A wire network of eight cells at flux 1/4 per square

· · 1 2 3 ·
· 4 5 6 3 3
7 4 4 8 · ·
7 4 4 · · ·

Equal digits mark the unit squares of one cell, and thin wires follow the cells' outlines. With f = 1/4 flux quanta per square, bound the lowest eigenvalue λ of (−i d/ds − a)², where a is the vector potential along a wire and junctions are Kirchhoff. In a superconductor, λ sets the Little–Parks shift of Tc.

Bounds are rounded outwards (lower ones down, upper ones up). Percentages come from the printed bounds.

From the picture's lower left corner, the junctions are at A(3, 4), B(4, 4), C(2, 3), D(3, 3), E(4, 3), F(1, 2), G(3, 2), H(4, 2), I(3, 1), J(1, 0). A ring of length P whose flux is δ from an integer costs at least (2πδ/P)². Share out each wire's kinetic energy among rings:

cells enclosed | wires | P | flux | level | share | share×level ≥
7 | FJ FJ′ | 6 | 1/2 | π²/36 | 1/3 | 0.0913
1, 2 | AB AC BE CD DE | 6 | 1/2 | π²/36 | 1/6 | 0.0456
4, 5 | CD CF DG FJ GI IJ | 10 | 3/2 | π²/100 | 1/3 | 0.0328
4, 7 | CF CG FJ′ GI IJ | 12 | 7/4 | π²/576 | 1/6 | 0.0028
4, 8 | CF CG FJ GH HI IJ | 12 | 3/2 | π²/144 | 1/6 | 0.0114
5, 6 | CD CG DE EH GH | 6 | 1/2 | π²/36 | 1/6 | 0.0456
1, 3, 5, 6 | AC AD BE BH CG DE GH | 14 | 3/2 | π²/196 | 1/3 | 0.0167
2, 3, 5, 6 | AB AD BH CD CG GH | 12 | 3/2 | π²/144 | 1/6 | 0.0114
2, 3, 6, 8 | AB AD BH DG GI HI | 12 | 3/2 | π²/144 | 1/2 | 0.0342
4, 5, 6, 7, 8 | CD CF DE EH FJ′ HI IJ | 14 | 5/2 | π²/196 | 1/6 | 0.0083
1, 2, 4, 5, 6, 8 | AB AC BE CF EH FJ HI IJ | 14 | 5/2 | π²/196 | 1/6 | 0.0083

No wire's shares may exceed 1 in all, and each wire collects share×level from every ring through it. The phase θ is for later.

wire | cells beside it | ℓ | θ = 2πf∫x dy | share used | cost per probability
AB | 2 | 1 | 0 | 1 | 0.0456 + 0.0114 + 0.0342 + 0.0083 = 0.0995
AC | 1 | 2 | −π | 2/3 | 0.0456 + 0.0167 + 0.0083 = 0.0706
AD | 1, 2 | 1 | −3π/2 | 1 | 0.0167 + 0.0114 + 0.0342 = 0.0623
BE | 2, 3 | 1 | −2π | 2/3 | 0.0456 + 0.0167 + 0.0083 = 0.0706
BH | 3 | 6 | −11π/2 | 1 | 0.0167 + 0.0114 + 0.0342 = 0.0623
CD | 1, 5 | 1 | 0 | 1 | 0.0456 + 0.0328 + 0.0456 + 0.0114 + 0.0083 = 0.1437
CF | 4 | 2 | −π/2 | 1 | 0.0328 + 0.0028 + 0.0114 + 0.0083 + 0.0083 = 0.0636
CG | 4, 5 | 2 | −π | 1 | 0.0028 + 0.0114 + 0.0456 + 0.0167 + 0.0114 = 0.0879
DE | 2, 6 | 1 | 0 | 5/6 | 0.0456 + 0.0456 + 0.0167 + 0.0083 = 0.1162
DG | 5, 6 | 1 | −3π/2 | 5/6 | 0.0328 + 0.0342 = 0.0670
EH | 3, 6 | 1 | −2π | 1/2 | 0.0456 + 0.0083 + 0.0083 = 0.0622
FJ | 4, 7 | 2 | −π | 1 | 0.0913 + 0.0328 + 0.0114 + 0.0083 = 0.1438
FJ′ | 7 | 4 | 0 | 2/3 | 0.0913 + 0.0028 + 0.0083 = 0.1024
GH | 6, 8 | 1 | 0 | 5/6 | 0.0114 + 0.0456 + 0.0167 + 0.0114 = 0.0851
GI | 4, 8 | 1 | −3π/2 | 1 | 0.0328 + 0.0028 + 0.0342 = 0.0698
HI | 8 | 2 | −2π | 1 | 0.0114 + 0.0342 + 0.0083 + 0.0083 = 0.0622
IJ | 4 | 3 | −3π/2 | 1 | 0.0328 + 0.0028 + 0.0114 + 0.0083 + 0.0083 = 0.0636

The cheapest wire bounds the whole, so λ ≥ 0.0622, set by EH and HI. From above, London's trial state has constant modulus. If its phase winds (0, 0, 1, 2, 0, 0, 0, 0) times around the cells, its loop currents 2πj obey Kirchhoff's equations, with lengths as resistances and winding − flux as the source:

4j₁ − j₂ − j₅ = −1/4
−j₁ + 4j₂ − j₃ − j₆ = −1/4
−j₂ + 8j₃ − j₆ = 1 − 3/4
10j₄ − 2j₅ − 2j₇ − j₈ = 2 − 5/4
−j₁ − 2j₄ + 4j₅ − j₆ = −1/4
−j₂ − j₃ − j₅ + 4j₆ − j₈ = −1/4
−2j₄ + 6j₇ = −1/2
−j₄ − j₆ + 4j₈ = −1/4

Thus j ≈ (−0.1248, −0.1319, −0.0039, 0.0274, −0.1172, −0.1490, −0.0742, −0.0929), and Σj×(right side) ≈ 0.2106. Times 4π², over the total length 32, this gives λ ≤ 0.2599. The windings (0, 0, 1, 1, 0, 0, 1, 0) give the next-lowest value, 0.2853.

Solving on each wire gives an exact count. The levels below k² number Σ⌊kℓ/π⌋ plus the negative pivots of the Hermitian matrix with diagonal Σ cot kℓ and off-diagonals −Σexp(iθ)/sin kℓ.

Here every kℓ is below π, so only the pivots count.

k | pivots, A to J | count
0.3794 | 6.07, 2.96, 5.18, 6.78, 3.94, 1.65, 6.84, 1.02, 0.875, 0.0095 | 0
0.3795 | 6.07, 2.96, 5.18, 6.78, 3.94, 1.65, 6.84, 1.02, 0.862, −0.014 | 1

The count gives 0.143944 ≤ λ ≤ 0.144021. The rings reach 43% of that upper bound, and London's exceeds it by 80%.

The three methods at this and other fields:

flux f | rings' bound, best shares | λ | London's bound | windings
1/12 | 0.0401 | 0.0695 to 0.0696 | 0.0724 | (0, 0, 0, 1, 0, 0, 0, 0)
1/6 | 0.0503 | 0.111 to 0.112 | 0.134 | (0, 0, 1, 1, 0, 0, 0, 0)
1/4 | 0.0647 | 0.143944 to 0.144021 | 0.260 | (0, 0, 1, 2, 0, 0, 0, 0)
1/3 | 0.0392 | 0.137 to 0.138 | 0.268 | (0, 0, 1, 2, 0, 1, 1, 0)
5/12 | 0.0304 | 0.0897 to 0.0898 | 0.271 | (1, 0, 1, 2, 0, 1, 1, 0)
1/2 | 0.0398 | 0.0717 to 0.0718 | 0.308 | (0, 1, 1, 2, 1, 0, 1, 1)